Four strictly correlated electrons in a dot of 11 squares

In the continuous plane, the density ρ is constant on unit squares, listed with their lowest corners: A (1,0) 0.95, B (2,0) 0.5, C (3,0) 0.25, D (0,1) 0.35, E (1,1) 0.5, F (2,1) 0.35, G (3,1) 0.25, H (1,2) 0.25, J (2,2) 0.25, K (3,2) 0.2, L (2,3) 0.15. Pairs at distance d repel with w = 1/d. V is the least mean repulsion of any plan, a joint distribution of the 4 positions with density ρ.

Bounds on V are rounded outwards (lower ones down, upper ones up). Gaps come from the printed numbers.

With ∫rρ = (8.3, 5.3) and ∫r²ρ ≈ 30.867, the mean d² of a pair is at most (2/3)(30.867 − 96.98/4) ≈ 4.415, which would need a fixed centre of mass. As w is falling and convex in d², V ≥ 2.855.

A plan on cell centres becomes a continuous one, with the same distances, when all particles slide together across their cells. This one gives V ≤ 3.659:
probability | cells | d² | repulsion, rounded
0.15 | ABEJ | 1, 1, 5, 2, 4, 2 | 1.000 + 1.000 + 0.447 + 0.707 + 0.500 + 0.707 = 4.361
0.15 | ABEK | 1, 1, 8, 2, 5, 5 | 1.000 + 1.000 + 0.354 + 0.707 + 0.447 + 0.447 = 3.955
0.15 | ABGH | 1, 5, 4, 2, 5, 5 | 1.000 + 0.447 + 0.500 + 0.707 + 0.447 + 0.447 = 3.548
0.1 | ACDF | 4, 2, 2, 10, 2, 4 | 0.500 + 0.707 + 0.707 + 0.316 + 0.707 + 0.500 = 3.437
0.1 | ACEJ | 4, 1, 5, 5, 5, 2 | 0.500 + 1.000 + 0.447 + 0.447 + 0.447 + 0.707 = 3.548
0.05 | ACFH | 4, 2, 4, 2, 8, 2 | 0.500 + 0.707 + 0.500 + 0.707 + 0.354 + 0.707 = 3.475
0.05 | ADFK | 2, 2, 8, 4, 10, 2 | 0.707 + 0.707 + 0.354 + 0.500 + 0.316 + 0.707 = 3.291
0.15 | ADFL | 2, 2, 10, 4, 8, 4 | 0.707 + 0.707 + 0.316 + 0.500 + 0.354 + 0.500 = 3.084
0.05 | AEGH | 1, 5, 4, 4, 1, 5 | 1.000 + 0.447 + 0.500 + 0.500 + 1.000 + 0.447 = 3.894
0.05 | BDEG | 5, 2, 2, 1, 9, 4 | 0.447 + 0.707 + 0.707 + 1.000 + 0.333 + 0.500 = 3.694

For a lower bound, take any plan and round each coordinate up or down at random, independently and without bias, to a mesh of spacing h. That adds a variance of h²/6 on average, so if w″ ≤ κ the repulsion rises by at most κh²/6 for each pair and axis, or 2κh² in all. Lowering 1/d to (3c² − d²)/(2c³) for d < c makes κ = 2/c³. Whatever the plan, each cell's weight goes equally to its corners, giving node occupations m. So for any potential u on the nodes, the rounded plan costs at least the mesh bound, Σmu + min(repulsion − Σu), minimized over all their configurations. For h = 1 and c = 2.1, with an optimal u rounded:
y = 0, x = 1, 2, 3, 4: m = 0.2375, 0.3625, 0.1875, 0.0625; u = 0.473, 0.657, 0.511, 0.179
y = 1, x = 0, 1, 2, 3, 4: m = 0.0875, 0.45, 0.575, 0.3375, 0.125; u = 0.309, 0.732, 0.93, 0.77, 0.35
y = 2, x = 0, 1, 2, 3, 4: m = 0.0875, 0.275, 0.3375, 0.2625, 0.1125; u = 0.259, 0.661, 0.848, 0.701, 0.299
y = 3, x = 1, 2, 3, 4: m = 0.0625, 0.1625, 0.15, 0.05; u = 0.335, 0.478, 0.373, 0.112
y = 4, x = 2, 3: m = 0.0375, 0.0375; u = 0.051, 0
Rounded down, Σmu is 2.5226 and the minimum is 0.2999, with particles at (1, 0), (3, 1), (1, 2) and (3, 2).

Finer meshes, with upper bounds from sliding plans across cells of side h (the best of which stands for V in gap/V), give
h | nodes | c | mesh bound | 2κh², rounded up | V ≥ | V ≤ | gap/V | time
1 | 20 | 2.1 | 2.822 | 0.432 | 2.390 | 3.659 | 38% | 0.03 s
1/2 | 61 | 1.7 | 3.107 | 0.204 | 2.903 | 3.382 | 14% | 0.7 s
1/3 | 124 | 1.5 | 3.209 | 0.132 | 3.077 | 3.338 | 7.8% | 9 s

Averages over the finest plan (uncertified):
one electron in | the others' centre | nearest neighbour
A, around (1.5, 0.5) | (2.3, 1.6) | 1.3
B, around (2.5, 0.5) | (2.0, 1.6) | 1.3
C, around (3.5, 0.5) | (1.6, 1.4) | 1.7
D, around (0.5, 1.5) | (2.5, 1.1) | 1.5
E, around (1.5, 1.5) | (2.3, 1.4) | 1.3
F, around (2.5, 1.5) | (1.9, 1.3) | 1.4
G, around (3.5, 1.5) | (1.6, 1.2) | 1.8
H, around (1.5, 2.5) | (2.3, 0.9) | 1.6
J, around (2.5, 2.5) | (1.9, 0.8) | 1.7
K, around (3.5, 2.5) | (1.7, 1.0) | 1.9
L, around (2.5, 3.5) | (2.0, 0.9) | 2.2